Josephson array at offset charge 1/2 on the simple cubic lattice: moment bootstrap

On the infinite simple cubic lattice, each site has a phase θ and an integer charge n = −i∂/∂θ. A site has 6 neighbours. With ν = n − 1/2 and θ_ij = θ_i − θ_j,
H = ½ Σ ν_i² − 0.05 Σ_⟨ij⟩ cos θ_ij.
Bound the ground-state energy per site, e.

Bounds and proved ranges are rounded outwards (lower ends down, upper ends up). Gaps come from the rounded bounds.

A first lower bound is an uncertainty relation. Let C + iS = 0.05 Σ_j exp i(θ − θ_j) around a site, so that C² + S² ≤ 0.09. For A = ν − i(0.8)S, A†A ≥ 0 reads ν² ≥ 0.8C − 0.64S². A site's energy is at least ½ν² − ½C ≥ 0.32C² − 0.1C − 0.0288, so e ≥ −0.037. Using instead ν² ≥ 1/4 and C ≤ 0.3 gives −0.025.

Trial states give the upper bounds 0.0816 from a mean-field product with ⟨n⟩ = 0.50 and |⟨exp iθ⟩| = 0.58; 0.0807 from a product of clusters of 4 sites.

The bootstrap works with the moments of a large periodic lattice's ground state, which stays a ground state when averaged over the space group, complex conjugation, the global phase and (θ, ν) → (−θ, −ν). Let 1 be a neighbour of site 0, with a prime for another such neighbour, and average over the choices. Products are Weyl-ordered. Then
e = ½⟨ν²⟩ − 0.15⟨cos(θ₀ − θ₁)⟩.
Minimizing this under constraints that the ground state obeys gives a lower bound. For any operators O, the matrix ⟨O†O′⟩ is positive (positivity), and ⟨[H, O]⟩ = 0 (stationarity). As no O can lower the energy, the matrix G(O, O′) = ½⟨O†[H, O′] + O′†[H, O]⟩ is positive too (stability). For example,
⟨[H, ν₀ exp i(θ₀ − θ₁)]⟩ = −0.025 − (1/8)⟨cos(θ₁ − θ₁′)⟩ − ⟨ν₀ν₁ cos(θ₀ − θ₁)⟩ + ⟨ν₀² cos(θ₀ − θ₁)⟩ + 0.025⟨cos(2θ₀ − 2θ₁)⟩ + (1/8)⟨cos(2θ₀ − θ₁ − θ₁′)⟩ = 0
G(ν, ν) = 0.15⟨cos(θ₀ − θ₁)⟩
G(exp(iθ), exp(iθ)) = 1/2
G(ν exp(iθ), ν exp(iθ)) = 1/8 + (3/2)⟨ν²⟩ + 0.15⟨cos(θ₀ − θ₁)⟩
G(exp(iθ), ν exp(iθ)) = 1/4 + ⟨ν²⟩

The first rung is positivity for the operators 1, ν₀, and ν_j and exp ±iθ_0j for the 6 neighbours j of site 0. Later rungs add stationarity and stability, which grow with the moments in use, and these groups of operators (not counting any that the first rung has):
phases (25 operators): exp iθ within two steps
far (78 operators): ν and exp iθ_ij on bonds with an end within one step
two-step (66 operators): exp iθ_ik for two-step paths ijk that contain site 0
doubles (102 operators): exp 2iθ_ij on bonds at site 0, and exp ±i(θ_ji + θ_jk) for paths ijk that contain site 0
kicks (38 operators): exp iθ_i times 1, ν_i, ν_j or exp iθ_ij on the same bonds
currents (24 operators): ν_i exp ±iθ_ij there
integers: ⟨O†N(N − 1)O′⟩ is positive for phase factors O, as N = n₀ or n₀ + n_j is a whole number
Each dual certificate is checked in interval arithmetic. Its residual is controlled by a priori bounds from ⟨ν²⟩ ≤ 0.56, which holds because e is at most the energy of n = 0.

Each row keeps the earlier constraints. Where there was a choice, the first column shows the gap that each candidate would leave, and the best was taken. Gaps to 0.0807 are relative to the best trial state's gain over the state n = 0, which is 1/8 − 0.0807 = 0.0443.
gap if added | added | moments | largest matrix | e ≥ | gap | seconds (other candidates excluded)
– | first rung | 10 | 20 | −0.0239 | 236% | 0.02
phases 236%, far 232%, two-step 210%, doubles 214%, kicks 196%, currents 197%, integers 106%, stationarity 236%, stability 236% | integers | 46 | 20 | 0.0339 | 106% | 0.02
phases 106%, far 100%, two-step 87%, doubles 81%, kicks 41%, currents 44%, stationarity 106%, stability 106% | kicks | 57 | 38 | 0.0626 | 41% | 0.04
phases 31%, far 41%, two-step 40%, doubles 41%, currents 34%, stationarity 40%, stability 41% | phases | 72 | 56 | 0.0668 | 31% | 0.08
far 31%, two-step 31%, doubles 31%, currents 23%, stationarity 31%, stability 31% | currents | 74 | 56 | 0.0704 | 23% | 0.06
far 23%, two-step 23%, doubles 23%, stationarity 23%, stability 23% | two-step | 219 | 110 | 0.0706 | 23% | 0.3
far 22%, doubles 23%, stationarity 23%, stability 23% | far | 295 | 188 | 0.0708 | 22% | 1
doubles 22%, stationarity 21%, stability 22% | stationarity | 295 | 188 | 0.0712 | 21% | 1
doubles 21%, stability 21% | doubles | 508 | 290 | 0.0714 | 21% | 4
– | stability | 689 | 290 | 0.0715 | 21% | 11
The last rung has 45 stationarity equations. Its gap is 192% without integers, 24% without currents, 23% without two-step, 22% without far and still 21% without any one of doubles, stationarity, stability, kicks or phases.

Some optimal moments of the first and last rungs follow. They are uncertified, and quantities at an optimum use their unrounded values. Extremizing a moment on the last rung, with the energy held below the best trial state's, proves a range for it. A dash marks a first-rung moment that isn't in e, or a range that wasn't calculated.
moment | first rung | last rung | proved range
⟨ν²⟩ | 0.040 | 0.261 | 0.252 to 0.289
⟨cos(θ₀ − θ₁)⟩ | 0.29 | 0.39 | 0.30 to 0.43
⟨ν₀ν₁⟩ | – | −0.03 | −0.12 to 0.08
⟨cos(2θ₀ − 2θ₁)⟩ | – | −0.002 | –
At the last optimum, G(exp(iθ), ν exp(iθ))² ≤ G(exp(iθ), exp(iθ)) G(ν exp(iθ), ν exp(iθ)) reads 0.511² ≤ 0.500 × 0.576. In all, 0.0715 ≤ e ≤ 0.0807.

With integers, kicks, phases, currents and two-step added, at other Josephson couplings:
factor | e ≥ | trial state's e | ⟨ν²⟩
1/4 | 0.1125 | 0.1151 | 0.2499 to 0.2598
1/2 | 0.0993 | 0.1045 | 0.249 to 0.275
2 | 0.003 | 0.024 | 0.25 to 0.41
4 | −0.157 | −0.119 | 0.26 to 0.61